An electron in a layer with a magnetic field and Robin walls: Temple and Lehmann bounds

In effective atomic units, H = −½ d²/dz² + 0.125z² acts in the 1D continuum region 0 < z < 4, with ∂ψ/∂z = 0.25ψ at z = 0 and ∂ψ/∂z = 0 at z = 4. A magnetic field B = 0.5 lies in the plane of the walls, and the momentum along them centres its parabola at z = 0. Enclose E, the lowest level.

Bounds, including intermediate ones, are rounded outwards (lower ones down, upper ones up). Gaps and percentages come from the printed numbers.

If E < ρ ≤ E₂, the second level, then (H − E)(H − ρ) ≥ 0. That gives Temple's E ≥ ⟨H⟩ − variance/(ρ − ⟨H⟩) whenever ⟨H⟩ < ρ. Since 0.125z² ≥ 0, and the second level without it is at least 0.3667, E₂ ≥ 0.3667. For a higher floor, a polynomial with one node whose local energy Hψ/ψ is proved to exceed 1.243 shows that E₂ does too. Rounding down, take ρ = 1.24.

Put z = 4x and write ψ = f(x). On 0 < x < 1,
  Hf = [−f″ + 64x² f]/32.
The measure is dx, and f needs f′(0) = f(0) and f′(1) = 0. The first three basis functions are
  f₁ = 2 + 2x − x²,  Hf₁ = 1/16 + 4x² + 4x³ − 2x⁴
  f₂ = 3x² − 2x³,  Hf₂ = −3/16 + (3/8)x + 6x⁴ − 4x⁵
  f₃ = 4x³ − 3x⁴,  Hf₃ = −(3/4)x + (9/8)x² + 8x⁵ − 6x⁶
i, j | ⟨fᵢ, fⱼ⟩ | ⟨fᵢ, Hfⱼ⟩ | ⟨Hfᵢ, Hfⱼ⟩
1, 1 | 36/5 | 81/14 | 83213/11520
1, 2 | 43/30 | 767/480 | 2357/1008
2, 2 | 13/35 | 2509/5040 | 15527/19712
1, 3 | 122/105 | 1201/840 | 8863/3960
2, 3 | 9/28 | 331/720 | 75723/98560
3, 3 | 2/7 | 3013/6930 | 122823/160160

Alone, f₁ has ⟨H⟩ = 45/56 ≈ 0.804 and variance 0.3575. Subtracting 0.3575/0.436 ≈ 0.820 gives E ≥ −0.016.
The 2×2 secular equation ε² − 1.85946ε + 0.527380 ≈ 0 has roots 0.34920 and 1.5103 (rounded up), so E ≤ 0.34920. Lehmann's vector, which maximizes the Temple bound, is near
  f = 2f₁ − 5f₂ = 4 + 4x − 17x² + 10x³,
  Hf = 17/16 − (15/8)x + 8x² + 8x³ − 34x⁴ + 20x⁵,
with ⟨H⟩ = 18295/47472 ≈ 0.385385 and variance 0.044688. Subtracting 0.044688/0.85462 ≈ 0.052290 gives E ≥ 0.3330.
The 3×3 secular equation ε³ − 3.86499ε² + 4.03681ε − 0.959330 ≈ 0 has roots 0.33678, 1.2509 and 2.2775 (rounded up), so E ≤ 0.33678. Lehmann's vector is near
  f = 3f₁ − 10f₂ + 2f₃ = 6 + 6x − 33x² + 28x³ − 6x⁴,
  Hf = 33/16 − (21/4)x + (57/4)x² + 12x³ − 66x⁴ + 56x⁵ − 12x⁶,
with ⟨H⟩ = 179779/503712 ≈ 0.3569 and variance 0.01983. Subtracting 0.01983/0.8831 ≈ 0.0225 gives E ≥ 0.3344.

More polynomials close the gap, which is given relative to Δ = E₂ − E ≈ 0.908:
functions | Ritz upper | Temple with Ritz's vector | Lehmann lower | gap/Δ | seconds
1 | 0.81 | −0.02 | −0.02 | 0.91 | 0.001
2 | 0.350 | 0.324 | 0.334 | 0.018 | 0.003
3 | 0.3368 | 0.3338 | 0.3347 | 0.0023 | 0.004
4 | 0.33651 | 0.33442 | 0.33589 | 6.8e-4 | 0.005
6 | 0.336208 | 0.336187 | 0.336193 | 1.7e-5 | 0.009
8 | 0.336206859 | 0.336206743 | 0.336206772 | 9.6e-8 | 0.01

The lower bound that each floor gives, with three functions:
floor | ρ | Lehmann
potential's minimum | 0.3667 | 0.25106
local energy | 1.243 | 0.33481
At ρ = 1.24, raising the lower bound from 0.3347 to 0.336206772 closes 72% of the 3-function gap.

The lowest level of H + gz is concave in g, with slope ⟨z⟩. Local-energy bounds put it above 0.345154 at g = 0.01, above 0.327174 at g = −0.01 and below 0.336207 at g = 0. The two chords give 0.8947 ≤ ⟨z⟩ ≤ 0.9033.